Charge transfer with three strictly correlated electrons on 8 sites of a simple cubic lattice

A finite lattice model has three electrons, at most one per site. The sites are A (1,0,0), B (1,0,1), C (0,1,1), D (1,1,1), E (4,0,0), F (4,1,0), G (5,1,0), H (4,1,1). The screened pair energy 100 exp(−r/2)/r is rounded to w = 61, 35, 24, 7, 7, 6, 3, 3, 3, 2 at squared distances r² = 1, 2, 3, 9, 10, 11, 16, 17, 18, 26. For 0 ≤ x ≤ 0.6 the mean occupations are ρ = A x, B 0.6 − x, C 0.4, D 0.5, E 0.3, F 0.1 + x, G 0.4, H 0.7 − x. A plan is a mixture of configurations (lists of occupied sites) with these means, and V(x) is the least mean repulsion of any plan.

The pair energies are
   B  C  D E  F  G  H
A 61 24 35 7  7  3  6
B    35 61 7  6  3  7
C       61 3  3  2  3
D          6  7  3  7
E            61 35 35
F               61 61
G                  35

Lower bounds. For a potential u on the sites, let c be the least of repulsion minus summed u over the 56 configurations. Averaging over a plan gives V(x) ≥ c + Σ u_i ρ_i(x), a line of slope u_A + u_F − u_B − u_H. Each u below is optimal at the stated x, and a configuration that attains c is in brackets.
1. At x = 0, u = (1, 27, 0, 27, 3, 4, 0, 5) has c = 41 − 28 = 13 (ADG) and Σuρ = 34.5 − 27x, so V ≥ 47.5 − 27x.
2. At x = 0.6, u = (14, 14, 0, 15, 39, 66, 36, 40) has c = 34 − 80 = −46 (ACF) and Σuρ = 76.6 + 26x, so V ≥ 30.6 + 26x.
3. Lines 1 and 2 cross at x ≈ 0.32, where u = (5, 15, 0, 15, 8, 13, 5, 9) has c = 34 − 18 = 16 (ACF) and Σuρ = 28.5 − 6x, so V ≥ 44.5 − 6x.
4. Lines 1 and 3 cross at x ≈ 0.14, where u = (1, 13, 0, 13, 3, 4, 0, 5) has c = 33 − 6 = 27 (ACH) and Σuρ = 19.1 − 13x, so V ≥ 46.1 − 13x.
5. Lines 2 and 3 cross at x ≈ 0.43, where u = (5, 15, 0, 15, 29, 55, 26, 30) has c = 34 − 60 = −26 (ACF) and Σuρ = 62.1 + 15x, so V ≥ 36.1 + 15x.
6. Lines 3 and 4 cross at x ≈ 0.23, where u = (2, 12, 0, 12, 5, 7, 2, 6) has c = 34 − 9 = 25 (ACF) and Σuρ = 20.4 − 9x, so V ≥ 45.4 − 9x.
7. Lines 4 and 6 cross at x ≈ 0.18, where u = (1, 12, 0, 12, 4, 5, 1, 5) has c = 29 − 2 = 27 (ACG) and Σuρ = 18.8 − 11x, so V ≥ 45.8 − 11x.

Upper bounds. At both ends, and wherever the highest line changes, a plan attains it:
x = 0: 0.3 DEH + 0.2 BCH + 0.1 BCF + 0.1 BCG + 0.1 BDG + 0.1 BGH + 0.1 DGH costs 0.3·48 + 0.2·45 + 0.1·44 + 0.1·40 + 0.1·67 + 0.1·45 + 0.1·45 = 47.5.
Lines 1 and 4, x = 1.4/14 = 0.1: 0.3 DEH + 0.2 BCF + 0.1 ADG + 0.1 BCG + 0.1 BCH + 0.1 BGH + 0.1 DGH costs 0.3·48 + 0.2·44 + 0.1·41 + 0.1·40 + 0.1·45 + 0.1·45 + 0.1·45 = 44.8.
Lines 4 and 7, x = 0.3/2 = 0.15: 0.3 DEH + 0.25 BCF + 0.1 ADG + 0.1 BCG + 0.1 BGH + 0.1 DGH + 0.05 ACH costs 0.3·48 + 0.25·44 + 0.1·41 + 0.1·40 + 0.1·45 + 0.1·45 + 0.05·33 = 44.15.
Lines 7 and 6, x = 0.4/2 = 0.2: 0.3 BCF + 0.2 DEH + 0.1 ACH + 0.1 ADG + 0.1 BGH + 0.1 DEG + 0.1 DGH costs 0.3·44 + 0.2·48 + 0.1·33 + 0.1·41 + 0.1·45 + 0.1·44 + 0.1·45 = 43.6.
Lines 6 and 3, x = 0.9/3 = 0.3: 0.2 ACF + 0.2 BCF + 0.2 DEH + 0.1 ADG + 0.1 BGH + 0.1 DEG + 0.1 DGH costs 0.2·34 + 0.2·44 + 0.2·48 + 0.1·41 + 0.1·45 + 0.1·44 + 0.1·45 = 42.7.
Lines 3 and 5, x = 8.4/21 = 0.4: 0.3 ACF + 0.2 DEG + 0.1 ADF + 0.1 BCF + 0.1 BGH + 0.1 DEH + 0.1 DGH costs 0.3·34 + 0.2·44 + 0.1·49 + 0.1·44 + 0.1·45 + 0.1·48 + 0.1·45 = 42.1.
Lines 5 and 2, x = 5.5/11 = 0.5: 0.4 ACF + 0.3 DEG + 0.1 ADF + 0.1 BFH + 0.1 DGH costs 0.4·34 + 0.3·44 + 0.1·49 + 0.1·74 + 0.1·45 = 43.6.
x = 0.6: 0.4 ACF + 0.2 DEG + 0.1 ADF + 0.1 AGH + 0.1 DEF + 0.1 DFG costs 0.4·34 + 0.2·44 + 0.1·49 + 0.1·44 + 0.1·74 + 0.1·71 = 46.2.
Mixing neighbouring plans attains it in between, so V is exact throughout. Its greatest sag below its end-to-end chord is 4.53, and relative to that the largest gap was 82% with 2 lines, 16% with 3 or 4, 4.7% with 5 and 1.1% with 6.

At a kink two potentials are optimal, so their difference stops a combination of counts n from fluctuating:
x | slope | in every optimal plan
0.1 | −27 → −13 | n(BD) = 1
0.15 | −13 → −11 | n(EFG) − n(BD) = 0
0.2 | −11 → −9 | n(F) − n(BCD) = −1
0.3 | −9 → −6 | n(F) − n(C) = 0
0.4 | −6 → 15 | 2n(F) + n(EGH) = 2
0.5 | 15 → 26 | n(F) − n(A) − 10n(CD) − 11n(B) = −10, and also n(BCD) = 1
For any bias b between −6 and 15, V(x) − bx is least at x = 0.4.